A one-dimensional cluster A₂BC with contact forces

The real line holds two bosons A of mass 1, one particle B of mass 5 and one particle C of mass 2. H = Σpᵢ²/2mᵢ + Σgᵢⱼδ(xᵢ − xⱼ) over six pairs (ħ = 1), where g(AA) = 0, g(AB) = −3, g(AC) = 0 and g(BC) = −2. Is A₂BC stable, and where is the bottom E of its spectrum?

Decimal bounds, including those on the margin of stability, are rounded outwards (lower ones down, upper ones up). Percentages come from the printed bounds.

A pair of reduced mass μ has the cusp exp(−κ|x|), with κ = −μg: κ(AA) = 0 × 1/2 = 0, κ(AB) = 3 × 5/6 = 5/2, κ(AC) = 0 × 2/3 = 0 and κ(BC) = 2 × 10/7 = 20/7. So AB is bound at −½ × 5/2 × 3 = −15/4 and BC is bound at −½ × 20/7 × 2 = −20/7.

Hall–Post: the internal kinetic energy is the sum of the pairs' relative ones with weights (mᵢ + mⱼ)/9, and each weight divides that pair's energy. That gives E ≥ −2 × (15/4)/(2/3) − (20/7)/(7/9) = −2925/196 ≥ −14.9235.

Barta: E is at least the least Hψ/ψ of any positive ψ. The product ψ of the six cusps cancels every δ, and decays in each gap at the rate a = Σκ of the pairs spanning it. With vᵢ = −∂ᵢ ln ψ/mᵢ, the six orderings up to reflection have
ordering | a | v | Hψ/ψ = −Σ½mv² | probability
AABC | 5/2, 5, 20/7 | −5/2, −5/2, 3/7, 10/7 | −25/8 − 25/8 − 45/98 − 100/49 = −35/4 | 1/4
AACB | 5/2, 5, 55/7 | −5/2, −5/2, −10/7, 11/7 | −25/8 − 25/8 − 100/49 − 605/98 = −405/28 | 1/11
ABAC | 5/2, 75/14, 20/7 | −5/2, −4/7, 5/2, 10/7 | −25/8 − 40/49 − 25/8 − 100/49 = −255/28 | 7/30
ABCA | 5/2, 75/14, 5/2 | −5/2, −4/7, 10/7, 5/2 | −25/8 − 40/49 − 100/49 − 25/8 = −255/28 | 4/15
ACAB | 5/2, 75/14, 55/7 | −5/2, −10/7, −5/2, 11/7 | −25/8 − 100/49 − 25/8 − 605/98 = −405/28 | 14/165
BAAC | 55/7, 75/14, 20/7 | −11/7, 5/2, 5/2, 10/7 | −605/98 − 25/8 − 25/8 − 100/49 = −405/28 | 49/660
The least value, in AACB, ACAB and BAAC, proves E ≥ −405/28 ≥ −14.4643. The probabilities go as 1/Πa, and averaging gives E ≤ −145/14 ≤ −10.3571.

The v need not be a gradient. Squaring ∂ᵢ + mᵢvᵢ proves E ≥ −max Σ½mv² whenever the separation speeds of two neighbours, before and after their exchange, add up to at least −2g: 0 for AA, 6 for AB, 0 for AC and 4 for BC. The optimum rounds to this, with v reversed and negated in mirror images.
ordering | v | Σ½mv²
AABC | −2.65, −2.65, 0.34, 1.8 | 10.5515
AACB | −2.15, −2.15, −1.2, 1.34 | 10.5515
ABAC | −3.02, −0.49, 2.52, 1.49 | 10.55575
ABCA | −2.99, −0.5, 1.5, 2.53 | 10.5455
ACAB | −2.11, −1.22, −2.17, 1.34 | 10.5579
BAAC | −1.34, 2.13, 2.13, 1.24 | 10.5635
In ABCA, for instance, AB has 2.49 + 3.51 = 6 with BACA, BC has 2 + 2 = 4 with ACBA and CA has 1.03 − 1.03 = 0 with ABAC. Hence E ≥ −10.5635.

For an upper bound, let the rate in a gap depend freely on the two groups that it separates: a = 2.7 for A–ABC, 7.4 for B–A₂C, 3.1 for C–A₂B, 5.1 for A₂–BC and 5.4 for AB–AC.
ordering | probability | v | Σ½mv² | contacts Σga
AABC | 0.2388 | −2.7, −2.4, 0.4, 1.55 | 9.328 | −15.3 − 6.2 = −21.5
AACB | 0.1000 | −2.7, −2.4, −1.15, 1.48 | 13.32 | −14.8
ABAC | 0.2255 | −2.7, −0.54, 2.3, 1.55 | 9.422 | −8.1 − 16.2 = −24.3
ABCA | 0.2589 | −2.7, −0.54, 1.35, 2.7 | 9.842 | −8.1 − 10.8 = −18.9
ACAB | 0.0945 | −2.7, −1.35, −2, 1.48 | 12.94 | −22.2
BAAC | 0.0823 | −1.48, 2, 2.3, 1.55 | 12.52 | −22.2
The unrounded entries give E ≤ −10.4256, and sums of 3, 8 and 24 such functions, with identical particles told apart and then symmetrized, give −10.4449, −10.4643 and −10.4741 (1.2 s).

Against E ≤ −10.4741, relative gaps are 42% for Hall–Post, 38% for Barta and 0.75% for the unrounded v, whose bound is −10.5528 (10 ms). Uncertified, the optimum's multipliers (and the trial state) give probability 0.248 (0.258) to ABCA, 0.218 (0.230) to AABC and 0.211 (0.219) to ABAC, the trial state's three likeliest orderings, while ⟨δ⟩ is 1.27 (1.31) for AA, 2.54 (2.52) for AB, 1.36 (1.42) for AC and 2.94 (2.90) for BC.

The same bound on the fragments gives thresholds of at least −7.5529 for C + A₂B, at least −6.6863 for A + ABC, −15/4 for AB + AC, −20/7 for A₂ + BC and 0 for B + A₂C. So A₂BC is stable, by at least 2.9212, or about 28% of |E|.